Six protons and six neutrons in the 0f7/2 shell with J = 0 and J = 2 pairing: bounds on the lowest T = 0 level

Six protons and six neutrons occupy one j = 7/2 orbit, a finite basis of 16 states, as in the simplest model of ⁵²Fe on a ⁴⁰Ca core. In MeV,
H = −n₀ − 0.25 n₂,
where n_J counts the pairs of angular momentum J = 0, …, 7 (isospin 1 for even J, 0 for odd). Bound E, the lowest of the 30 levels with isospin T = 0 and any total spin I.

After allowing for any numerical error, bounds are rounded outwards (lower ones down, upper ones up), and the certificate's collected terms down. Gaps and percentages come from the printed numbers.

⟨H⟩ depends only on the mean n_J ≥ 0, so minimizing it under any conditions that every state obeys bounds E from below. There are 12·11/2 = 66 pairs, so E ≥ 66·(−1) = −66. Written as a sum over pairs, T² fixes Y = n₀ + n₂ + n₄ + n₆ at T(T + 1)/2 + 3·12·10/8 = 45. These sum rules give −45.000, at n₀ = 45 and n₁ = 21.

The square of the rank-k multipole operator (k = 1, …, 7) can't be negative. Recoupled into pairs, it is G_k = 12 + 2 Σ R_k(J) n_J ≥ 0, with R_k(J) = −8(−1)^J{7/2 7/2 J; 7/2 7/2 k} (a 6j symbol). The isovector one (k ≥ 1) is G′_k = 36 + 2 (Σ_(J even) − 3 Σ_(J odd)) R_k(J) n_J ≥ 0. The four holes form pairs too. In a channel of w = 2J + 1 (singlet) or 3(2J + 1) (triplet) states, reordering the operators counts h_J = n_J + w(1 − 2·12/16) ≥ 0 of them, so n₀ ≥ 3/2, n₁ ≥ 3/2, n₂ ≥ 15/2, n₃ ≥ 7/2, n₄ ≥ 27/2, n₅ ≥ 11/2, n₆ ≥ 39/2 and n₇ ≥ 15/2. The SO(5) quasi-spin Casimir gives n₀ = [(12 − v)(10 − v)/4 + t(t + 1)]/8 at seniority v and reduced isospin t. State counting allows (v, t) = (0, 0), (2, 1) and (4, 0), with n₀ = 15/4, 11/4 and 3/2, so n₀ ≤ 15/4.

Of these 23 inequalities the minimum violates 13. Each step imposes the violated one that raises the bound most. Only the closest runners-up are named, and bounds come from the unrounded minima.
1. Imposing n₀ ≤ 15/4 gives E ≥ −14.063, at n₀ = 15/4, n₁ = 21 and n₂ = 165/4. In its place, G′₇ (which was −152) would give −17.928, G₇ (which was −45) would give −22.281 and G₃ (which was −104) would give −23.747.
2. Imposing n₆ ≥ 39/2 gives E ≥ −9.188, at n₀ = 15/4, n₁ = 21, n₂ = 87/4 and n₆ = 39/2. In its place, n₄ ≥ 27/2 would give −10.688, G₁ (which was −102) would give −10.823 and G′₇ (which was −108) would give −11.366.
3. Imposing n₄ ≥ 27/2 gives E ≥ −5.813, at n₀ = 15/4, n₁ = 21, n₂ = 33/4, n₄ = 27/2 and n₆ = 39/2. In its place, G₃ (which was −44) would give −8.994.
4. Imposing n₃ ≥ 7/2 gains nothing, but moves the minimum to n₀ = 15/4, n₁ = 35/2, n₂ = 33/4, n₃ = 7/2, n₄ = 27/2 and n₆ = 39/2.
5. Imposing n₅ ≥ 11/2 gains nothing, but moves the minimum to n₀ = 15/4, n₁ = 12, n₂ = 33/4, n₃ = 7/2, n₄ = 27/2, n₅ = 11/2 and n₆ = 39/2.
6. Imposing n₇ ≥ 15/2 gains nothing, but moves the minimum to n₀ = 15/4, n₁ = 9/2, n₂ = 33/4, n₃ = 7/2, n₄ = 27/2, n₅ = 11/2, n₆ = 39/2 and n₇ = 15/2.
7. G₁ = 12 − (126 n₀ + 118 n₁ + 102 n₂ + 78 n₃ + 46 n₄ + 6 n₅ − 42 n₆ − 98 n₇)/63 is −22/3 there. Imposing G₁ ≥ 0 gains nothing, but moves the minimum to n₀ = 15/4, n₁ = 85/36, n₂ = 33/4, n₃ = 7/2, n₄ = 27/2, n₅ = 11/2, n₆ = 39/2 and n₇ = 347/36.
8. G₃ = 12 − (462 n₀ + 286 n₁ + 22 n₂ − 186 n₃ − 202 n₄ + 6 n₅ + 238 n₆ − 98 n₇)/231 is −46/63 there. Imposing G₃ ≥ 0 gains nothing, but moves the minimum to n₀ = 15/4, n₁ ≈ 2.02, n₂ = 33/4, n₃ ≈ 3.92, n₄ = 27/2, n₅ = 11/2, n₆ = 39/2 and n₇ = 392/41.
9. G₇ = 12 − (12870 n₀ − 10010 n₁ + 6006 n₂ − 2730 n₃ + 910 n₄ − 210 n₅ + 30 n₆ − 2 n₇)/6435 is −0.21 there. Imposing G₇ ≥ 0 gives E ≥ −5.776, at n₀ = 15/4, n₁ = 67/32, n₂ ≈ 8.103, n₃ = 31/8, n₄ ≈ 13.647, n₅ = 11/2, n₆ = 39/2 and n₇ = 305/32.
Now all 23 hold, and n₄ ≥ 27/2, n₃ ≥ 7/2 and n₇ ≥ 15/2 are no longer tight. For a certificate, subtract the conditions with rounded multipliers, collect terms, and give all 66 pairs the lowest coefficient:
H ≥ H − 0.3939 (15/4 − n₀) − 0.0831 h₆ − 0.09375 h₅ − 0.03741 G₁ − 0.08338 G₃ − 0.1716 G₇ − 0.07229 (Y − 45)
≥ 0.40332 − 0.09361 n₀ − 0.09364 n₁ − 0.09363 n₂ − 0.09362 n₃ − 0.09363 n₄ − 0.09363 n₅ − 0.09363 n₆ − 0.09362 n₇
≥ 0.40332 − 66·0.09364 ≥ −5.777. The unrounded certificate, which isn't printed, proves the stronger −5.776.
Leaving out one group at a time, the linear program falls to −5.938 without the hole pairs and to −5.813 without the odd-rank G_k, and can spare seniority, the G′_k or the even-rank G_k.

Trial states in this sector bound E from above. The one of seniority 0, with n_J ≈ 3.75, 1.75, 7.64, 4.08, 13.75, 6.42, 19.86, 8.75, gives E ≤ −5.659. The best T = 0 vector in 72 determinants (20 ms), with n_J ≈ 3.73, 1.82, 7.76, 4.07, 13.71, 6.21, 19.80, 8.91, gives E ≤ −5.6723. The best vector's excess of 0.1047 MeV over −5.777 comes from the certificate's terms (multiplier times value in the unrounded state), led by 0.09375·0.708 for h₅ (63%), 0.0831·0.302 for h₆ (24%), 0.3939·0.0167 for (15/4 − n₀) (6%) and 0.1716·0.0194 for G₇ (3%).

For O of the form a†a†a† (T1) or a†a†a (T2), the three-body terms of O†O + OO† ≥ 0 cancel, which leaves 37 matrix conditions on the n_J, of size ≤ 8. Step 9 violates twelve, above all T2 at rank 3/2 and isospin 1/2. That one implies −94 n₀ − 94 n₁ + 92 n₂ + 39 n₃ + 102 n₅ − 41 n₆ − 12 n₇ ≥ 0, where step 9 has −5.6, and this cut alone gives −5.769. With all 37, a minimum (uncertified) has n_J ≈ 3.73, 1.83, 7.80, 4.08, 13.68, 6.13, 19.79, 8.96.
conditions | E ≥ | gap | time
sum rules | −45.000 | 1913% | <1 ms
linear program | −5.776 | 5.0% | 2 ms
+ T1 | −5.776 | 5.0% | 20 ms
+ T2 | −5.6763 | 0.19% | 50 ms
Gaps to the upper bound are shares of the 2.0562 MeV of binding below −3.6161, the mean energy of all T = 0 states. So −5.6763 ≤ E ≤ −5.6723 MeV, with the lower bound from the T2 row, whose own certificate isn't printed.

At fixed I, Σ J(J + 1) n_J is fixed too, and each spin gets its own two lower bounds and upper bound. Here are eight of them.
I | levels | linear program | + T1, T2 | E ≤
0 | 3 | −5.78 | −5.68 | −5.67
2 | 4 | −5.07 | −5.06 | −4.97
3 | 2 | −4.13 | −4.13 | −3.74
4 | 5 | −5.04 | −4.98 | −4.65
5 | 2 | −4.10 | −4.05 | −3.74
6 | 5 | −4.92 | −4.87 | −4.65
7 | 2 | −3.96 | −3.91 | −3.74
8 | 3 | −3.88 | −3.83 | −3.69
The lowest T = 0 level lies at or below −5.67. Run on all 11 possible spins, listed or not, the linear program proves that it has I = 0, the least bound among the rest being −5.07 at I = 2.